Contact forces on a line: energy bounds for AAB, AAC and AABC with masses 4 : 3 : 4

Particles on a continuous line, at zero total momentum, have H = Σpᵢ²/2mᵢ − Σgᵢⱼ δ(xᵢ − xⱼ), with ħ = 1, masses m_A = 4, m_B = 3 and m_C = 4, and couplings g_AA = 3, g_AB = 1, g_AC = 3 and g_BC = 0. Like particles are bosons. Bound the bottom E of the spectrum of AAB, AAC and AABC, and test its stability.

Bounds given as decimals are rounded outwards (lower ones down, upper ones up), and decimal values of ε down. Percentages come from the printed numbers.

Pairs. If the kinetic energy is shared out as Σaᵢⱼpᵢⱼ², with pᵢⱼ conjugate to xᵢ − xⱼ, each attractive pair contributes at least −g²/4a. With μ the reduced mass, the naive a = 1/[2μ(N − 1)], for N particles, drops the pairs' overall motion, and Hall and Post's a = (mᵢ + mⱼ)/(2μΣm) does not. Their optimized version also mixes spectators' momenta into each pᵢⱼ (particles are numbered alphabetically). Percentages are gaps to the best upper bound, relative to its size.
For AAB, the attractive pairs AA and AB get a = (1/8, 7/48) and E ≥ −18 + 2 × (−12/7) = −150/7 (74%), or a = (2/11, 49/264) and E ≥ −99/8 + 2 × (−66/49) ≥ −15.07 (23%). With p₁₂ = (p₁ − p₂)/2 and p₁₃ = (p₁ − p₃)/2 + (1/3)p₂, the shares can be a = (0.24242, 0.13636), rounded down, and E ≥ −12.95 (5.3%).
For AAC, the attractive pairs AA and AC get a = (1/8, 1/8) and E ≥ −18 + 2 × (−18) = −54 (50%), or a = (1/6, 1/6) and E ≥ −27/2 + 2 × (−27/2) = −81/2 (13%). Optimizing gained nothing.
For AABC, the attractive pairs AA, AB and AC get a = (1/12, 7/72, 1/12) and E ≥ −27 + 2 × (−18/7) + 2 × (−27) = −603/7 (117%), or a = (2/15, 49/360, 2/15) and E ≥ −135/8 + 2 × (−90/49) + 2 × (−135/8) ≥ −54.30 (37%). With p₁₂ = (p₁ − p₂)/2, p₁₃ = (p₁ − p₃)/2 + (24/61)p₂ + (49/122)p₄ and p₁₄ = (p₁ − p₄)/2 + (1/26)p₃, the shares can be a = (0.1642, 0.1181, 0.1662), rounded down, and E ≥ −45.02 (13%).

Orderings. Cut space into the orderings of the particles, and split each contact's g into shares y and y′ for the two orderings that meet there. In one ordering, give the particles numbers u that step up by y from left to right. Completing the squares |∂ᵢΨ + 2mᵢuᵢΨ|², with Σmu shifted to 0, absorbs those shares and leaves the energy ε = −2[Σmu² − (Σmu)²/Σm], so E ≥ min ε. One choice is y = g/2. Another is Barta's, 2mᵢuᵢ = −∂ᵢ ln ψ for ψ = exp(−Σκᵢⱼ|xᵢ − xⱼ|) with κ = μg, and then ε is ψ's local energy. Mirror images are counted together.
For AAB, κ = 6 (AA) and 12/7 (AB).
ordering | ε for y = g/2 | 2mu from ψ | its ε
AAB | −174/11 | −54/7, 30/7, 24/7 | −573/49
ABA | −4 | −54/7, 0, 54/7 | −729/49
Halving is limited by AAB, where u = (0, 3/2, 2) and E ≥ −2[21 − 12²/11] = −174/11 (29%). Barta's choice is limited by ABA, and gives E ≥ −729/49 (21%).
For AAC, κ = 6 (AA) and 6 (AC).
ordering | ε for y = g/2 | 2mu from ψ | its ε
AAC | −36 | −12, 0, 12 | −36
ACA | −36 | −12, 0, 12 | −36
The local energy is the same in every ordering, so ψ is the exact ground state.
For AABC, κ = 6 (AA), 12/7 (AB), 6 (AC) and 0 (BC).
ordering | ε for y = g/2 | 2mu from ψ | its ε
AABC | −62/3 | −96/7, −12/7, 24/7, 12 | −2148/49
AACB | −234/5 | −96/7, −12/7, 12, 24/7 | −2148/49
ABAC | −412/15 | −96/7, 0, 12/7, 12 | −2052/49
ABCA | −268/15 | −96/7, 0, 0, 96/7 | −2304/49
ACAB | −276/5 | −96/7, 0, 72/7, 24/7 | −1896/49
BAAC | −276/5 | −24/7, −72/7, 12/7, 12 | −1644/49
Halving is limited by ACAB, where u = (0, 3/2, 3, 7/2) and E ≥ −2[327/4 − (57/2)²/15] = −276/5 (39%). Barta's choice is limited by ABCA, and gives E ≥ −2304/49 (18%).

Best shares. Maximizing min ε, with y + y′ ≥ g at each contact, is a convex problem, whose solution is rounded here. The last column compares its multipliers with the orderings' probabilities in the best one-term trial state, each rounded so that they add up to 1. For AAB:
ordering | y | ε | probability
AAB | 1.5, 0.122 | −12.32 | 0.787 / 0.806
ABA | 0.878, 0.878 | −12.34 | 0.213 / 0.194
So E ≥ −12.34, and with six decimals in y, E ≥ −12.322 (0.19%, 0.05 s).
For AABC:
ordering | y | ε | probability
AABC | 1.5, 0.774, 0.769 | −39.82 | 0.082 / 0.076
AACB | 1.5, 1.543, −0.769 | −39.82 | 0.248 / 0.242
ABAC | 1.519, 0.226, 1.401 | −39.81 | 0.090 / 0.082
ABCA | 1.556, 0, 1.599 | −39.82 | 0.087 / 0.082
ACAB | 1.53, 1.457, −0.556 | −39.81 | 0.245 / 0.259
BAAC | −0.519, 1.5, 1.47 | −39.82 | 0.248 / 0.259
So E ≥ −39.82, and with six decimals in y, E ≥ −39.811 (0.22%, 0.03 s).

Upper bounds. The state exp(−Σ c × gap between neighbours) is continuous if each rate c depends only on the two groups that the gap separates, and an ordering then has weight Π1/c, as does its mirror image.
For AAB, ψ has c = 54/7 (A|AB) and 24/7 (B|AA), and the weighted mean of its ε gives E ≤ −135/11. Rates (7.7, 3.7) give −12.292, and a sum of six such terms gives −12.299 (0.1 s).
For AABC, ψ has c = 96/7 (A|ABC), 24/7 (B|AAC), 12 (C|AAB), 108/7 (AA|BC) and 96/7 (AB|AC), and the weighted mean of its ε gives E ≤ −39.47. Rates (13, 4.1, 13, 15, 14) give −39.609, and a sum of six such terms gives −39.723 (4.1 s).

Result. The same method bounds the fragments, whose energies are the break-up thresholds. For AAB, −12.322 ≤ E ≤ −12.299. The thresholds obey E(AA) ≥ −9 and E(AB) ≥ −6/7, so AAB is stable by at least 3.2. For AAC, E = −36. The thresholds obey E(AA) ≥ −9 and E(AC) ≥ −9, so AAC is stable by at least 27. For AABC, −39.811 ≤ E ≤ −39.723. The thresholds obey E(AAC) ≥ −36.000, E(AAB) ≥ −12.322, E(ABC) ≥ −10.062 and E(AC) + E(AB) ≥ −9.858, and the rest are no lower than the last, so AABC is stable by at least 3.7.